Bounding H² instead of H: eight Majorana fermions with four couplings

The γᵢ are Hermitian, with γᵢγⱼ + γⱼγᵢ = 2δᵢⱼ, and act on 16 states, of both fermion parities. A string is a Hermitian product such as iγ₁γ₂, and squares to 1. Enclose the lowest eigenvalue E₀ of
  (a) H = −2iγ₇γ₈ − 2γ₁γ₂γ₃γ₅ − γ₁γ₄γ₆γ₇ + γ₂γ₆γ₇γ₈
  (b) H = −4iγ₇γ₈ + 3γ₁γ₂γ₃γ₅ − 4γ₁γ₄γ₆γ₇ − 4γ₂γ₆γ₇γ₈
  (c) H = 4iγ₇γ₈ − γ₁γ₂γ₃γ₅ − 2γ₁γ₄γ₆γ₇ + 4γ₂γ₆γ₇γ₈

Bounds are rounded outwards (lower ones down, upper ones up). Percentages come from the rounded numbers as printed.

(a) A sum Σ aP of mutually anticommuting strings squares to Σ a², so it is at least −√(Σ a²). Splitting the terms into such groups,
  −2γ₁γ₂γ₃γ₅ + γ₂γ₆γ₇γ₈ ≥ −√(4 + 1) = −√5
  −γ₁γ₄γ₆γ₇ − 2iγ₇γ₈ ≥ −√(1 + 4) = −√5
and E₀ ≥ −2√5 ≥ −4.4722.

In H², only commuting pairs leave cross terms:
  2(−2iγ₇γ₈)(−2γ₁γ₂γ₃γ₅) = 8iγ₁γ₂γ₃γ₅γ₇γ₈
  2(−2iγ₇γ₈)(γ₂γ₆γ₇γ₈) = 4iγ₂γ₆
  2(−γ₁γ₄γ₆γ₇)(γ₂γ₆γ₇γ₈) = −2γ₁γ₂γ₄γ₈
So H² = 10 + 8iγ₁γ₂γ₃γ₅γ₇γ₈ + 4iγ₂γ₆ − 2γ₁γ₂γ₄γ₈.

Grouping again,
  4iγ₂γ₆ − 2γ₁γ₂γ₄γ₈ + 8iγ₁γ₂γ₃γ₅γ₇γ₈ ≤ √(16 + 4 + 64) = 2√21
Thus H² ≤ 10 + 2√21 and E₀ ≥ −4.3779.

For an upper bound, start from the uniform mixture with γ₁γ₂γ₃γ₅ = iγ₇γ₈ = 1. With c = cos θ and s = sin θ, U = exp(iθG/2) has U†PU = cP + i·sPG if P anticommutes with G. Apply U in turn for
  G = iγ₁γ₃γ₅γ₆γ₇γ₈, c₁ = 15/17, s₁ = −8/17
  G = γ₁γ₄γ₆γ₈, c₂ = 24/25, s₂ = 7/25
Only products of the fixed strings have nonzero means in the starting state, so ⟨iγ₇γ₈⟩ = c₂ = 24/25, ⟨γ₁γ₂γ₃γ₅⟩ = c₁c₂ = 72/85, ⟨γ₁γ₄γ₆γ₇⟩ = s₂ = 7/25, ⟨γ₂γ₆γ₇γ₈⟩ = s₁ = −8/17. This gives ⟨H⟩ = −2·(24/25) − 2·(72/85) − 7/25 − 8/17 = −371/85 ≤ −4.3647.

Hence −4.3779 ≤ E₀ ≤ −4.3647, a gap of 0.30% of the trial energy's depth below the spectrum's mean (at 0). Numerically (uncertified) E₀ ≈ −4.3778, so the upper bound has over 99% of the slack.

(b) Grouping the terms,
  3γ₁γ₂γ₃γ₅ − 4γ₂γ₆γ₇γ₈ ≥ −√(9 + 16) = −5
  −4γ₁γ₄γ₆γ₇ − 4iγ₇γ₈ ≥ −√(16 + 16) = −4√2
and E₀ ≥ −5 − 4√2 ≥ −10.6569.

The cross terms are
  2(−4iγ₇γ₈)(3γ₁γ₂γ₃γ₅) = −24iγ₁γ₂γ₃γ₅γ₇γ₈
  2(−4iγ₇γ₈)(−4γ₂γ₆γ₇γ₈) = −32iγ₂γ₆
  2(−4γ₁γ₄γ₆γ₇)(−4γ₂γ₆γ₇γ₈) = 32γ₁γ₂γ₄γ₈
So H² = 57 − 24iγ₁γ₂γ₃γ₅γ₇γ₈ − 32iγ₂γ₆ + 32γ₁γ₂γ₄γ₈.

Grouping again,
  −32iγ₂γ₆ + 32γ₁γ₂γ₄γ₈ − 24iγ₁γ₂γ₃γ₅γ₇γ₈ ≤ √(1024 + 1024 + 576) = 8√41
Thus H² ≤ 57 + 8√41 and E₀ ≥ −10.4032.

For an upper bound, start from the uniform mixture with iγ₂γ₆ = −1, iγ₇γ₈ = 1. Apply U in turn for
  G = γ₁γ₄γ₆γ₈, c₁ = 21/29, s₁ = 20/29
  G = iγ₁γ₃γ₅γ₆γ₇γ₈, c₂ = 12/13, s₂ = 5/13
Then ⟨iγ₇γ₈⟩ = c₁ = 21/29, ⟨γ₁γ₂γ₃γ₅⟩ = −s₂ = −5/13, ⟨γ₁γ₄γ₆γ₇⟩ = s₁c₂ = 240/377, ⟨γ₂γ₆γ₇γ₈⟩ = c₂ = 12/13. This gives ⟨H⟩ = −4·(21/29) + 3·(−5/13) − 4·(240/377) − 4·(12/13) = −3879/377 ≤ −10.2891.

Hence −10.4032 ≤ E₀ ≤ −10.2891, a gap of 1.1% of the trial energy's depth below the spectrum's mean (at 0). Numerically E₀ ≈ −10.4031, so the upper bound has over 99% of the slack.

(c) Grouping the terms,
  −γ₁γ₂γ₃γ₅ + 4γ₂γ₆γ₇γ₈ ≥ −√(1 + 16) = −√17
  −2γ₁γ₄γ₆γ₇ + 4iγ₇γ₈ ≥ −√(4 + 16) = −2√5
and E₀ ≥ −2√5 − √17 ≥ −8.5953.

The cross terms are
  2(4iγ₇γ₈)(−γ₁γ₂γ₃γ₅) = −8iγ₁γ₂γ₃γ₅γ₇γ₈
  2(4iγ₇γ₈)(4γ₂γ₆γ₇γ₈) = −32iγ₂γ₆
  2(−2γ₁γ₄γ₆γ₇)(4γ₂γ₆γ₇γ₈) = −16γ₁γ₂γ₄γ₈
So H² = 37 − 8iγ₁γ₂γ₃γ₅γ₇γ₈ − 32iγ₂γ₆ − 16γ₁γ₂γ₄γ₈.

Grouping again,
  −32iγ₂γ₆ − 16γ₁γ₂γ₄γ₈ − 8iγ₁γ₂γ₃γ₅γ₇γ₈ ≤ √(1024 + 256 + 64) = 8√21
Thus H² ≤ 37 + 8√21 and E₀ ≥ −8.5826.

For an upper bound, start from the uniform mixture with iγ₂γ₆ = iγ₇γ₈ = −1. Apply U in turn for
  G = γ₁γ₄γ₆γ₈, c₁ = 15/17, s₁ = −8/17
  G = iγ₁γ₃γ₅γ₆γ₇γ₈, c₂ = 40/41, s₂ = 9/41
Then ⟨iγ₇γ₈⟩ = −c₁ = −15/17, ⟨γ₁γ₂γ₃γ₅⟩ = s₂ = 9/41, ⟨γ₁γ₄γ₆γ₇⟩ = −s₁c₂ = 320/697, ⟨γ₂γ₆γ₇γ₈⟩ = −c₂ = −40/41. This gives ⟨H⟩ = 4·(−15/17) − 9/41 − 2·(320/697) + 4·(−40/41) = −5973/697 ≤ −8.5695.

Hence −8.5826 ≤ E₀ ≤ −8.5695, a gap of 0.15% of the trial energy's depth below the spectrum's mean (at 0). Numerically E₀ ≈ −8.58258, so the upper bound has over 99% of the slack.